Ground-state bootstrap of a double well coupled to two harmonic modes

On the whole of ℝ³, with ħ = 1, H = ½(p_x² + p_y² + p_z²) + V and
  V = 0.5(x² − 1)² + 0.5y² + 0.25x²y² + 2(z − y)².
Bound the ground energy E₀ on both sides.

Bounds, including derived ones, are rounded outwards (lower ones down, upper ones up). Widths, growth factors and percentages come from the printed numbers, and keep two significant digits.

Expanded, V = 0.5x⁴ + 0.25x²y² − x² + 2.5y² − 4yz + 2z² + 0.5. The ground state is invariant under x → −x and (y, z) → (−y, −z). The partial derivatives of V are
  V_x = 2x³ + 0.5xy² − 2x
  V_y = 0.5x²y + 5y − 4z
  V_z = −4y + 4z
Stationarity, ⟨[H, O]⟩ = 0, gives
  O = xp_x: ⟨p_x²⟩ = 2⟨x⁴⟩ + 0.5⟨x²y²⟩ − 2⟨x²⟩
  O = yp_y: ⟨p_y²⟩ = 0.5⟨x²y²⟩ + 5⟨y²⟩ − 4⟨yz⟩
  O = zp_z: ⟨p_z²⟩ = −4⟨yz⟩ + 4⟨z²⟩
  O = yp_z − zp_y: −0.5⟨x²yz⟩ − 4⟨y²⟩ − ⟨yz⟩ + 4⟨z²⟩ = 0
So E₀ = ⟨ε⟩, with ε = 1.5x⁴ + 0.75x²y² − 2x² + 5y² − 8yz + 4z² + 0.5.

Every state has ⟨O†O⟩ ≥ 0, and the ground state also has ⟨O†[H, O]⟩ ≥ 0, as O cannot lower its energy. For O = ∂_x + W, with a polynomial W, these are ⟨P⟩ ≥ 0 and ⟨N⟩ ≥ 0, where
  P = xV_x + W² − W_x, N = ½V_xx − 2WV_x + 0.5|∇W|², and likewise in the other variables.

From below:
  O = ∂_x + 0.4x: P₁ = 2x⁴ + 0.5x²y² − 1.84x² − 0.4
  O = ∂_y + 1.9y − 1.1z: P₂ = 0.5x²y² + 8.61y² − 8.18yz + 1.21z² − 1.9
  O = ∂_z − 1.1y + 1.6z: P₃ = 1.21y² − 7.52yz + 6.56z² − 1.6
  ε − 0.5P₁ − 0.5P₂ − 0.5P₃ = 0.5x⁴ + 0.25x²y² − 1.08x² + 0.09y² − 0.15yz + 0.115z² + 2.45
This equals 1.85 + 0.25x²y² + Σ vᵀGv, where the positive pivots of G's Gaussian elimination show that it is a sum of squares:
  v = (x², 1), G = [0.5, −0.54; −0.54, 0.6], pivots ≈ 0.50, 0.017
  v = (z, y), G = [0.115, −0.075; −0.075, 0.09], pivots ≈ 0.12, 0.041
Hence E₀ ≥ 1.85.

From above:
  O = ∂_x + 2.5x: N₄ = −10x⁴ − 2.5x²y² + 13x² + 0.25y² + 2.125
  O = ∂_y + 2.4y: N₅ = −2.4x²y² + 0.25x² − 24y² + 19.2yz + 5.38
  O = ∂_z + 2z: N₆ = 16yz − 16z² + 4
  −ε − 0.151N₄ − 0.217N₅ − 0.259N₆ = 0.01x⁴ + 0.1483x²y² − 0.01725x² + 0.17025y² − 0.3104yz + 0.144z² − 3.024335
This equals −3.05 + 0.1483x²y² + Σ vᵀGv:
  v = (x², 1), G = [0.01, −0.008625; −0.008625, 0.025665], pivots ≈ 0.010, 0.018
  v = (z, y), G = [0.144, −0.1552; −0.1552, 0.17025], pivots ≈ 0.14, 0.0030
Hence E₀ ≤ 3.05.

Give weight 1 to x and y and weight 2 to z and each momentum. Both conditions, for all O up to a total weight, and stationarity, for products of two such O, form a semidefinite program in the moments. Its least and greatest ⟨H⟩ bound E₀, and its duals are checked exactly. The width between the bounds is relative to the zero-point energy, E₀ − min V ≈ 2.43.

constraints | free moments | lower | upper | width | seconds
⟨V⟩ with position moments only | 7 | 0 | none | — | 0.06
weight 2, without ⟨O†[H, O]⟩ ≥ 0 | 7 | 1.92 | none | — | 0.06
weight 2 (10 operators) | 7 | 1.92 | 2.71 | 0.33 | 0.1
weight 3 (22 operators) | 20 | 2.415 | 2.55 | 0.056 | 0.1
weight 4 (49 operators) | 38 | 2.427502 | 2.4310 | 0.0014 | 0.6
weight 5 (91 operators) | 81 | 2.42758003 | 2.427592 | 4.9×10⁻⁶ | 5
weight 6 (168 operators) | 131 | 2.42758074 | 2.42758075 | 4.1×10⁻⁹ | 35

Trial states give E₀ ≤ 2.72 (Hartree product) and E₀ ≤ 2.42758078 (24 oscillator states a variable). The bootstrap's upper bound passes the first at weight 2.

With constraints left out at weight 4, each bound's distance from the opposite end of the best interval, [2.42758074, 2.42758075], grows by the factor in brackets:

restriction | lower | upper
momenta appear in no product | 2.411 (×210) | 2.64 (×62)
no O above weight 2 mixes variables | 2.413 (×190) | 2.484 (×17)
⟨O†O⟩ only to weight 3 | 2.4233 (×54) | 2.504 (×22)
no O of weight 4 acts on x | 2.415 (×160) | 2.55 (×36)
no O of weight 4 acts on y | 2.42716 (×5.3) | 2.469 (×12)

The same constraints bound other means. The further columns are uncertified.

mean of | certified at weight 4 | a loose optimum at weight 2, without ⟨O†[H, O]⟩ ≥ 0 | Hartree product state
x² | [0.5688, 0.5721] | 1.10 | 0.58
y² | [0.37426, 0.37447] | 0.42 | 0.22
z² | [0.45013, 0.45031] | 0.49 | 0.25
x²y² | [0.2013, 0.2024] | 0 within 10⁻⁴ | 0.13
yz | [0.23955, 0.23974] | 0.28 | 0 within 10⁻⁴
x²z² | [0.2488, 0.2502] | not fixed | 0.15
x⁴ | [0.7724, 0.7785] | 1.22 | 0.80
p_x² | [0.5078, 0.5142] | 0.23 | 0.50

The covariance of x² and y² is in [−0.0130, −0.0104], so they are anticorrelated. O = 0.87y + z − 0.03x²y has zero mean, ⟨O[H, O]⟩ ≤ 0.8644 and ⟨O²⟩ ≥ 1.1322, so E₁ − E₀ ≤ 0.764 (diagonalization gives 0.763). A Gaussian with variances 0.49, 0.22 and 0.25 gives E₀ ≤ 2.771, above the best upper bound by 14% of the zero-point energy.